The ground-state spin of Fe₇ as a sulfide-bridged vertex-sharing double cubane

Sites 1, 2, 3, 5, 6, 7 are Fe²⁺ (s = 2); site 4 is Fe³⁺ (s = 5/2). H = Σ J Sᵢ·Sⱼ over 12 bonds (model values, cm⁻¹):
J = 150 on 1–2, 1–3, 2–3, 5–6, 5–7, 6–7
J = 100 on 1–4, 2–4, 3–4, 4–5, 4–6, 4–7
Without diagonalizing, which total spin from 1/2 to 29/2 has the least energy E(S)? M is the total Sᶻ.

Bounds are rounded outwards (lower ones down, upper ones up) unless marked “about”. Differences and the percentage come from the printed bounds.

Lieb–Mattis fails on the loop 1–2–3–1, with its 3 antiferromagnetic bonds. A best collinear state turns 2, 4, 5 down and frustrates 1–3, 2–4, 4–5, 6–7, for an energy −6600 + 2×2200 = −2200 and |M| = 3/2.

S(A) sums the spins on the sites A, and a ⊗ b → c gives the sizes of two spins and of their sum. In a coupled state Sᵢ acts as gᵢS(A) (projection theorem), with g = 1 at first. Joining A to B adds the energy K times the product S(A)·S(B), where K = Σ J gᵢgⱼ over the bonds between them:
  S₁ with S₂, 2 ⊗ 2 → 0: product (0 − 6 − 6)/2 = −6, K = 150, energy −900.
  S₆ with S₇, 2 ⊗ 2 → 1: product (2 − 6 − 6)/2 = −5, K = 150, energy −750; g scales by 1/2 and 1/2.
  S₅ with S(6,7), 2 ⊗ 1 → 1: product (2 − 6 − 2)/2 = −3, K = 2×150×(1/2) = 150, energy −450; g scales by (6 − 3)/2 = 3/2 and −1/2.
  S₃ with S(5,6,7), 2 ⊗ 1 → 3: product (12 − 6 − 2)/2 = 2, K = 0, energy 0; g scales by (6 + 2)/12 = 2/3 and 1/3.
  S(3,5,6,7) with S₄, 3 ⊗ 5/2 → 1/2: product (0.75 − 12 − 8.75)/2 = −10, K = 100×(2/3) + 100×(1/2) + 2×100×(−1/12) = 100, energy −1000.
So min E ≤ −900 − 750 − 450 − 1000 = −3100, with S = 1/2 carried by S(3…7). DMRG finds nothing lower, which leaves E(1/2) ≤ −3100. Any sector with a lower bound above that is out.

Split H − 300M into solvable pieces, whose minima add up to a lower bound. M′ is a piece's own M:
  25 S(1,2,3)² − 150M′ is least at spin 2: 25×6 − 150×2 = −150; likewise S(5,6,7)²
  50 S(1,2,3,4)² − 150M′ is least at spin 1/2: 50×0.75 − 150×(1/2) = −37.5; likewise S(4,5,6,7)²
Bonds in several pieces get their full J: 100 + 50 = 150 on 1–2 (and bonds equivalent by symmetry). The pieces' fields total 2×150 = 300 on every site. Subtract the squares' s(s+1) terms, 3575. The sum is −2×150 − 2×37.5 − 3575 = −3950, so at M = S, E(S) ≥ −3950 + 300S. That reaches −3100 at S ≈ 2.83, and excludes S ≥ 7/2.

A moment bound minimizes ⟨H⟩ requiring only ⟨O†O⟩ ≥ 0 for spin polynomials O of a given degree (at degree 3, scalars and vectors on connected sites), and that S² acts as S(S+1) in the moments used. Optimality adds two facts about a sector's lowest state: ⟨[H, Sᵢ·Sⱼ×Sₖ]⟩ = 0, and ⟨[O, [H, O]]⟩ ≥ 0 for O = Σ c Sᵢ·Sⱼ. Certified bounds on E(S) (costs are for S = 1/2), with a dash where one wasn't run:
S | multiplets | degree 1 (3 moments, <0.1 s) ≥ | degree 2 (19, <0.1 s) ≥ | + optimality (19, <0.1 s) ≥ | + degree 3 (62, 0.2 s) ≥ | trial ≤
1/2 | 555 | −3282.8 | −3138.8 | −3138.8 | −3137.8 | −3100.0
3/2 | 1020 | −3249.5 | −3054.5 | −3054.5 | −3050.1 | −3049.9
5/2 | 1325 | −3137.6 | −2892.7 | – | – | –
At S = 1/2 the degree 3 minimization didn't converge, so that bound holds but may be needlessly low.
The spins not listed are already excluded.

Degree 1 removes none; degree 2 removes S = 3/2 and 5/2. E(1/2) is enclosed to 37.8 cm⁻¹ (1.2% of 3100). So the ground state has S = 1/2, and not the collinear 3/2. The lowest level of another spin lies between −3050.1 + 3100 = 49.9 and −3049.9 + 3137.8 = 87.9 cm⁻¹ higher. In H − hM, no higher spin crosses before h = 49.9 cm⁻¹, about 53 T at g = 2 (0.9337 cm⁻¹ per tesla).

Uncertified, symmetrized ⟨Sᵢ·Sⱼ⟩ at S = 1/2 in the last relaxation (DMRG state in brackets), for one bond of each symmetry class: −2.38 (−2.65) on 1–2, −1.67 (−1.19) on 1–4.